Casimir bounds for spins 1/2 on an edge-capped square

All 5 sites have spin s = 1/2. H = Σ J Sᵢ·Sⱼ over 6 bonds:
J = 2 on 1–2, 1–4, 2–3, 3–4
J = 1 on 1–5, 2–5
Bound E₀, the lowest of its 32 energies, by splitting H into solvable pieces.

Bounds are rounded outwards (lower ones down, upper ones up). Gaps, the slack and its shares come from the printed numbers.

If H is a sum of pieces, E₀ is at least the sum of their lowest eigenvalues. S(A) sums the spins on the sites A, so S(A)² = Σ s(s+1) + 2Σ Sᵢ·Sⱼ. Two such spins of sizes a and b, coupled to c (written a ⊗ b → c), have S(A)·S(B) = [c(c+1) − a(a+1) − b(b+1)]/2. Images are under (1 2)(3 4).

Minimizing each bond, E₀ ≥ −4×2×(1/2)×(1/2 + 1) − 2×(1/2)×(1/2 + 1) = −7.5. That would need S₁·S(2,4,5) = −3×0.75 = −2.25, below its minimum −1.25.

A star is a site with some of its neighbours. A linear program shares the couplings among stars:
  S₁·S(2,4,5) ≥ −(1/2)×(3/2 + 1) = −1.25; likewise S₂·S(1,3,5)
  S₃·S(2,4) ≥ −(1/2)×(1 + 1) = −1; likewise S₄·S(1,3)
Pairs in several pieces get their full J: 2×1 = 2 on 1–2, 1–4, 3–4 (and pairs equivalent by symmetry). So E₀ ≥ −2×1.25 − 2×1 = −4.5. Triangles such as S(1,2,5)² gain nothing. Bicliques such as S(1,3)·S(2,4) gain nothing.

S(A)², S(B)² and S(A)·S(B) commute, so mixed pieces are solvable too, bonded or not:
  (1/3) S₁·S(2,3,4) + (1/2) S(2,3,4)² is least at 1/2 ⊗ 1/2 → 0: (1/3)×(−3/4) + (1/2)×(3/4) = 1/8 [2 images]
  (2/3) S₁·S(2,4,5) + (1/9) S(2,4,5)² is least at 1/2 ⊗ 3/2 → 1: (2/3)×(−5/4) + (1/9)×(15/4) = −5/12 [2 images]
  −(2/9) S₃·S(1,5) + (1/18) S(1,5)² is least at 1/2 ⊗ 1 → 3/2: −(2/9)×(1/2) + (1/18)×2 = 0 [2 images]
  −(4/3) S₁·S₃ ≥ −(4/3)×(1/2)×(1/2) = −1/3; likewise S₂·S₄
Pairs in several pieces get their full J: 2×2/3 + 2×1/3 = 2 on 1–2; 1 + 1/3 + 2/9 − 2/9 − 4/3 = 0 on 1–3; 1 + 2/3 + 1/3 = 2 on 1–4; 2/3 + 2/9 + 1/9 = 1 on 1–5; 2×1 = 2 on 3–4; 2/9 − 2/9 = 0 on 3–5 (and pairs equivalent by symmetry). Subtract the squares' s(s+1) terms, (35/9)×(3/4) = 35/12. So E₀ ≥ 2×1/8 − 2×5/12 − 2×1/3 − 35/12 = −25/6.

Any state's mean energy bounds E₀ from above. A collinear state with 2, 4 down frustrates 1–5 and gives −4×0.5 − 0.25 + 0.25 = −2. In a coupled state Sᵢ acts as gᵢS(A) (projection theorem), with g = 1 at first. Joining A to B adds the energy K times the product S(A)·S(B), where K = Σ J gᵢgⱼ over the bonds between them:
  Align S(1,3) to 1: g = 1/2.
  Align S(2,4) to 1: g = 1/2.
  S(1,3) with S(2,4), 1 ⊗ 1 → 0: product (0 − 2 − 2)/2 = −2, K = 4×2×(1/2)×(1/2) = 2, energy −4.
So E₀ ≤ −4, with S = 1/2 carried by S₅.

method | certified E₀ | relative gap to −4.03630
6 bonds | ≥ −7.5000 | 86%
+ 11 stars | ≥ −4.5000 | 11%
+ 1 triangle | ≥ −4.5000 | 11%
+ 1 biclique | ≥ −4.5000 | 11%
8 pieces as above | ≥ −4.1667 | 3.2%
SDP, ⟨O†O⟩ ≥ 0 for O linear in the spins (6 moments, <0.1 s) | ≥ −6.1403 | 52%
SDP, O quadratic (15 moments, <0.1 s) | ≥ −4.03631 | <0.001%
collinear | ≤ −2.0000 | 50%
coupled | ≤ −4.0000 | 0.90%
diagonalization (blocks ≤ 5, <0.1 s) | −4.03631 to −4.03630 | 0

Uncertified ⟨Sᵢ·Sⱼ⟩, averaged over images, in the ground state (coupled state in brackets): −0.479 (−0.500) on 1–2, −0.511 (−0.500) on 1–4, −0.039 (0.000) on 1–5, −0.479 (−0.500) on 3–4. The last split's slack, −4.0363 + 4.1667 = 0.1304, divides among its pieces by how far their means in that state (from unrounded correlations) exceed their minima:
piece | mean | minimum | share with images
(2/3) S₁·S(2,4,5) + (1/9) S(2,4,5)² | −0.3827 | −5/12 | 52%
−(2/9) S₃·S(1,5) + (1/18) S(1,5)² | 0.017 | 0 | 26%
−(4/3) S₁·S₃ | −0.3261 | −1/3 | 11%
(1/3) S₁·S(2,3,4) + 0.5 S(2,3,4)² | 0.1320 | 0.125 | 11%

Diagonalization finds S = 1/2 for the ground state. It puts other total spins, led by 3/2, above −1.7808, so at least 2.2555 higher.